Weighted clusters for the spin-1 bilinear-biquadratic model on the simplex-decorated hyperoctagon lattice, J = (1, 1), b = 0.2

Spins 1 sit on the infinite hyperoctagon lattice with every site replaced by a fully connected group of sites, one for each of its bonds. Its 3D cell has twelve sites (A1 to A12), and A11(0,0,1) is A11 shifted by (0,0,1) cells. Each cell's 18 bonds form two symmetry classes:
class 1, J₁ = 1: A1–A9, A1–A11, A2–A3, A2–A4, A3–A4, A5–A7, A5–A8, A6–A10, A6–A12, A7–A8, A9–A11, A10–A12 (making triangles)
class 2, J₂ = 1: A1–A2, A3–A5, A4–A6, A7–A11(0,0,1), A8–A10(−1,0,0), A9–A12(0,1,0) (making dimers)
H = Σ J [Sᵢ·Sⱼ + b (Sᵢ·Sⱼ)²] counts each bond once, with b = 0.2 and ħ = 1. Bound the ground-state energy per site, e.

Bounds are rounded outwards (lower ones down, upper ones up). Gaps and percentages come from the printed numbers.

Let c₁, c₂ be the means of ⟨S·S⟩ over each class and q₁, q₂ those of ⟨(S·S)²⟩ over each class. Then e = c₁ + 0.5 c₂ + 0.2 q₁ + 0.1 q₂. One bond has S·S = −2, −1, 1 at total spin 0, 1, 2, with levels −1.2, −0.8, 1.2. Term by term, e ≥ −(3/2) × 1.2 = −1.8000.

Any state bounds e from above. These repeat a unit along the given cell vectors, perhaps with commuting or disjoint gates on top, so that interval arithmetic can evaluate them on the infinite lattice.
optimized unit | repeated by | e ≤
twelve unentangled spins | (1,0,0) (0,1,0) (0,0,1) | −0.4890
two 9-site and one 6-site cluster | (1,1,0) (1,0,1) (0,1,1) | −0.7608
two 9-site and one 6-site cluster joined by five 3-site and two 2-site gates | (1,1,0) (1,0,1) (0,1,1) | −0.8281

For Anderson's cluster bound, spread one cell's total couplings, 12 for c₁, 6 for c₂, 2.4 for q₁ and 1.2 for q₂, over the matching terms in a cluster, to make an operator W. Averaged over its symmetry copies, ⟨W⟩ = 12e in the ground state, so e ≥ λ/12 for its lowest eigenvalue λ. The weights can be tuned, and other terms added with weights that cancel over equivalent places, since neither changes that average. These are six of 24 clusters tried with tuned weights, each the best trade-off of bound and simplicity in its size range, except III, picked as a weaker contrast:
I, A1 with its three neighbours: A1, A2, A9, A11
II, A1 with two of its three neighbours and two further sites: A1, A9, A11, A7(0,0,−1), A12(0,1,0)
III, a class-2 bond with its four neighbours: A1, A2, A3, A4, A9, A11
IV, a class-2 bond with its four neighbours and one further site: A1, A2, A3, A4, A9, A11, A5
V, A1 with its three neighbours and four further sites: A1, A2, A9, A11, A3, A4, A7(0,0,−1), A12(0,1,0)
VI, A1 with its three neighbours and six further sites: A1, A2, A9, A11, A7(0,0,−1), A12(0,1,0), A8(0,0,−1), A10(0,1,0), A5(0,0,−1), A6(0,1,0)

The table has certified lower bounds on e, with the number of free weights in brackets. The gap is from a row's best bound to the best trial state's energy, relative to 1.2281, that state's depth below the infinite-temperature energy 0.4.
cluster | sites | bonds by class | equal weights | tuned weights | added pair terms | added four-site terms | gap | seconds
I | 4 | 3+1 | −1.0682 | −0.9592 (2) | none free | none free | 11% | <0.1
II | 5 | 3+2 | −1.0118 | −0.9488 (2) | −0.9449 (4) | −0.9449 (5) | 9.5% | 0.2
III | 6 | 6+1 | −1.0682 | −0.9591 (2) | none free | none free | 11% | 0.4
IV | 7 | 6+2 | −1.0177 | −0.9364 (12) | −0.9223 (26) | −0.9134 (60) | 6.9% | 2
V | 8 | 6+3 | −0.9986 | −0.9128 (8) | −0.9050 (16) | −0.9027 (39) | 6.1% | 2
VI | 10 | 9+3 | −1.0020 | −0.9034 (10) | −0.9027 (28) | not run | 6.1% | 33
On V, tuned weights close 50% of the gap from −0.9986, added pair terms 4.6% and added four-site terms 1.3%. The 5 sites of II beat the 6 of III by 0.0142.

Number the sites of VI from 1 to 10. Each row's terms share its weight evenly.
for | terms | equal weight | mean in a ground state of that W | tuned weight
c₁ | 1–3, 1–4 | 8/3 | −0.649 | 6.076
c₁ | 3–4 | 4/3 | −0.871 | 3.009
c₁ | 5–7, 6–8 | 8/3 | −0.859 | 1.344
c₁ | 5–9, 6–10 | 8/3 | −0.859 | 1.344
c₁ | 7–9, 8–10 | 8/3 | −1.000 | 0.227
c₂ | 1–2 | 2 | −1.520 | 1.61
c₂ | 3–6, 4–5 | 4 | −1.164 | 4.39
q₁ | 1–3, 1–4 | 8/15 | 1.476 | 1.285
q₁ | 3–4 | 4/15 | 1.450 | 0.64
q₁ | 5–7, 6–8 | 8/15 | 1.276 | 0.468
q₁ | 5–9, 6–10 | 8/15 | 1.276 | 0.468
q₁ | 7–9, 8–10 | 8/15 | 1.000 | −0.461
q₂ | 1–2 | 0.4 | 2.686 | 0.351
q₂ | 3–6, 4–5 | 0.8 | 2.090 | 0.849
Equal weights let c₁ be −1.000 on 7–9 but −0.649 on the equivalent 1–3. Tuning gives these two terms the weights 0.11 and 3.0, and both means become −0.835 in a mixture of the tuned W's lowest states. For total Sᶻ = 0, 1, 2, 3, 4, W's lowest levels are −10.8414, −10.8399, −10.8396, −10.8139, −10.3641, and no other sector goes below the least of them. With these rounded weights, interval Cholesky factorization proves W ≥ −10.8415, so e ≥ −0.9035. The table's −0.9034 comes from a separate certificate, with the weights tuned to seven decimals.

That optimum still tells apart operators that the lattice makes equivalent. Added terms equalize the set below, the best of up to four tried, using one of the 18 further free weights.
added terms | mean beforehand | weight
S·S on 2–5, 2–6 | −0.481 | −0.084
S·S on 5–6 | −0.315 | 0.084
The 14 earlier weights are now 5.986, 3.11, 1.338, 1.338, 0.228, 1.587, 4.413, 1.17, 0.766, 0.461, 0.461, −0.458, 0.337, 0.863. With this rounding, W ≥ −10.8332, so e ≥ −0.9028, a gain of 0.0007. The table's −0.9027 comes from a separate certificate, with all 28 free weights tuned to seven decimals.

The best lower bound is the table's entry for V with added four-site terms, whose certificate isn't printed. So −0.9027 ≤ e ≤ −0.8281, which is 0.3391 to 0.4137 below the unentangled state's −0.4890. Diagonalizing 12 sites with periods (1,0,0) (0,1,0) (0,0,1) gives an uncertified −0.8921.
uncertified mean | optimum of cluster V | best trial state | difference × coefficient in e
c₁ | −0.8376 | −0.8189 | 0.0187
c₂ | −1.0668 | −0.9258 | 0.0705
q₁ | 1.3137 | 1.3330 | 0.0039
q₂ | 2.0559 | 1.8706 | −0.0185
The last column adds up to 0.0746, which is cluster V's gap.

Retuning cluster V, without added terms, at other values of b gives these bounds, beside its uncertified means:
b | e ≥ | c₁ | c₂ | q₁ | q₂
−0.4 | −2.7865 | −0.57 | −1.65 | 1.86 | 3.24
−0.2 | −2.1029 | −0.60 | −1.67 | 1.75 | 3.17
0 | −1.4585 | −0.68 | −1.56 | 1.61 | 2.89
0.4 | −0.4868 | −0.92 | −0.73 | 1.15 | 1.67
0.6 | −0.1099 | −0.93 | −0.50 | 1.08 | 1.41
1 | 0.5705 | −0.91 | −0.31 | 1.03 | 1.23
Used as a trial state at another b, the original ground state has energy e + (q₁ + 0.5 q₂)(b − 0.2), which can't be below that row's bound. Since e ≤ −0.8281, b = 0.6 gives q₁ + 0.5 q₂ ≥ (−0.1099 + 0.8281)/0.4 ≥ 1.795 and b = 0 gives q₁ + 0.5 q₂ ≤ (−1.4585 + 0.8281)/(−0.2) ≤ 3.152.